Six neutrons in the 0i13/2 shell with an attraction in J = 2 pairs alone: bounds on the ground state

Six neutrons occupy one j = 13/2 orbit, a finite basis of 14 states. In MeV,
H = −n₂,
where n_J counts the pairs of angular momentum J = 0, 2, …, 12. The lowest level thus has as many J = 2 pairs as its quantum numbers permit. Bound E, the lowest of the 151 levels with any total spin I.

Bounds are rounded outwards (lower ones down, upper ones up), and the certificate's collected terms down. Gaps and percentages come from the printed numbers.

⟨H⟩ depends only on the mean n_J ≥ 0, so minimizing it under any conditions that every state obeys bounds E from below. There are 6·5/2 = 15 pairs, so E ≥ 15·(−1) = −15. That minimum has n₂ = 15.

The square of the rank-k multipole operator (k = 1, …, 13) can't be negative. Recoupled into pairs, it is G_k = 6 + 2 Σ R_k(J) n_J ≥ 0, with R_k(J) = −14{13/2 13/2 J; 13/2 13/2 k} (a 6j symbol). With v particles unpaired (the seniority), the quasi-spin Casimir gives n₀ = (6 − v)(10 − v)/28. The levels divide into 1 with v = 0, 6 with v = 2, 48 with v = 4 and 96 with v = 6, so n₀ ≤ 15/7.

Of these 14 inequalities the minimum violates six. Each step imposes the violated one that raises the bound most. Only the closest runners-up are named, and bounds come from the unrounded minima.
1. G₁₃ ≈ 6 − 2 n₀ − 1.3 n₂ − 0.4673 n₄ − 0.0885 n₆ − 0.008 n₈ − 0.0003 n₁₀ − 3×10⁻⁶ n₁₂ is −13.5 there. Imposing G₁₃ ≥ 0 gives E ≥ −4.62, at n₂ ≈ 4.62 and n₁₂ ≈ 10.38. In its place, G₁ (which was −22) would give −7.80, G₃ (which was −14) would give −8.64 and G₁₀ (which was −8.4) would give −12.16.
2. G₃ = 6 − (48620 n₀ + 31603 n₂ + 2105 n₄ − 19994 n₆ − 16654 n₈ + 10725 n₁₀ + 17303 n₁₂)/24310 is −7.39 there. Imposing G₃ ≥ 0 gives E ≥ −4.59, at n₂ ≈ 4.59, n₈ ≈ 4.05 and n₁₀ ≈ 6.36. In its place, G₅ (which was −4.3) would give −4.62.
3. G₁₀ = 6 + (50388 n₀ − 24225 n₂ + 14877 n₄ − 2910 n₆ − 17610 n₈ − 3607 n₁₀ − 117 n₁₂)/25194 is −2.15 there. Imposing G₁₀ ≥ 0 gives E ≥ −4.41, at n₂ ≈ 4.41, n₆ ≈ 2.96, n₈ ≈ 0.588 and n₁₀ ≈ 7.04. In its place, G₁ (which was −3.1) would give −4.59.
4. G₁ = 6 − (390 n₀ + 366 n₂ + 310 n₄ + 222 n₆ + 102 n₈ − 50 n₁₀ − 234 n₁₂)/195 is −4.15 there. Imposing G₁ ≥ 0 gives E ≥ −4.41, at n₂ ≈ 4.40, n₆ ≈ 2.91, n₈ ≈ 1.95, n₁₀ ≈ 0.300 and n₁₂ ≈ 5.44. In its place, G₈ (which was −2.9) would give −4.41.
5. G₅ = 6 − (184756 n₀ + 39083 n₂ − 81415 n₄ − 2886 n₆ + 64614 n₈ − 60159 n₁₀ + 73931 n₁₂)/92378 is −1.29 there. Imposing G₅ ≥ 0 gives E ≥ −4.27, at n₂ ≈ 4.263, n₆ ≈ 2.648, n₈ ≈ 1.968, n₁₀ ≈ 1.375 and n₁₂ ≈ 4.745.
Now all 14 hold, and G₁₃ is no longer tight. For a certificate, subtract the conditions with rounded multipliers, collect terms, and give all 15 pairs the lowest coefficient:
H ≥ H − 0.3364 G₃ − 0.05465 G₁₀ − 0.2571 G₁ − 0.1096 G₅
≥ −4.5465 + 1.2969 n₀ + 0.0187 n₂ + 0.3089 n₄ + 0.0189 n₆ + 0.0188 n₈ + 0.0189 n₁₀ + 0.0188 n₁₂
≥ −4.5465 + 15·0.0187 ≥ −4.27.
Leaving out one group at a time, the linear program falls to −11.52 without the odd-rank G_k and to −4.37 without the even-rank G_k, and can spare seniority.

Trial states in this sector bound E from above. The one of seniority 0, with n_J ≈ 2.14, 0.71, 1.29, 1.86, 2.43, 3.00, 3.57, gives E ≤ −0.71. The best vector in 151 determinants (10 ms), with n_J ≈ 0.01, 2.69, 1.46, 2.28, 1.83, 2.44, 4.30, gives E ≤ −2.68. The best vector's excess of 1.59 MeV over −4.27 comes from the certificate's terms (multiplier times value in the unrounded state), led by 0.3364·1.35 for G₃ (29%), 0.2902·1.46 for n₄ (27%), 0.1096·3.07 for G₅ (21%), 0.2571·0.862 for G₁ (14%) and 0.05465·2.38 for G₁₀ (8%).

For O of the form a†a†a† (T1) or a†a†a (T2), the three-body terms of O†O + OO† ≥ 0 cancel, which leaves 34 matrix conditions on the n_J, of size ≤ 7. Step 5 violates 19, above all T2 at rank 7/2. That one implies −61 n₀ − 69 n₂ + 180 n₄ + 52 n₆ − 45 n₈ + 78 n₁₀ − 45 n₁₂ ≥ 0, where step 5 has −351, and this cut alone gives −3.80. With all 34, a minimum (uncertified) has n_J ≈ 0.00, 3.12, 1.17, 2.87, 1.55, 1.85, 4.44.
conditions | E ≥ | gap | time
sum rules | −15.00 | 662% | <1 ms
linear program | −4.27 | 85% | <1 ms
+ T1 | −3.90 | 66% | 20 ms
+ T2 | −3.13 | 24% | 40 ms
Gaps to the upper bound are shares of the 1.86 MeV of binding below −0.82, the mean energy of all states. So −3.13 ≤ E ≤ −2.68 MeV, with the lower bound from the T2 row, whose own certificate isn't printed.

Adding ⟨H⟩ ≤ −2.68 and extremizing each n_J encloses its mean in the true lowest state.
J | linear program | + T1, T2
0 | 0.00 to 1.17 | 0.00 to 0.47
2 | 2.68 to 4.27 | 2.68 to 3.13
4 | 0.00 to 3.91 | 0.24 to 2.34
6 | 0.00 to 6.16 | 0.60 to 4.68
8 | 0.00 to 6.00 | 0.84 to 3.94
10 | 0.00 to 8.26 | 1.36 to 4.48
12 | 0.00 to 7.02 | 2.43 to 5.00
An average state has n₂ = 75/91, so the lowest one has at least 3.2 times as many J = 2 pairs.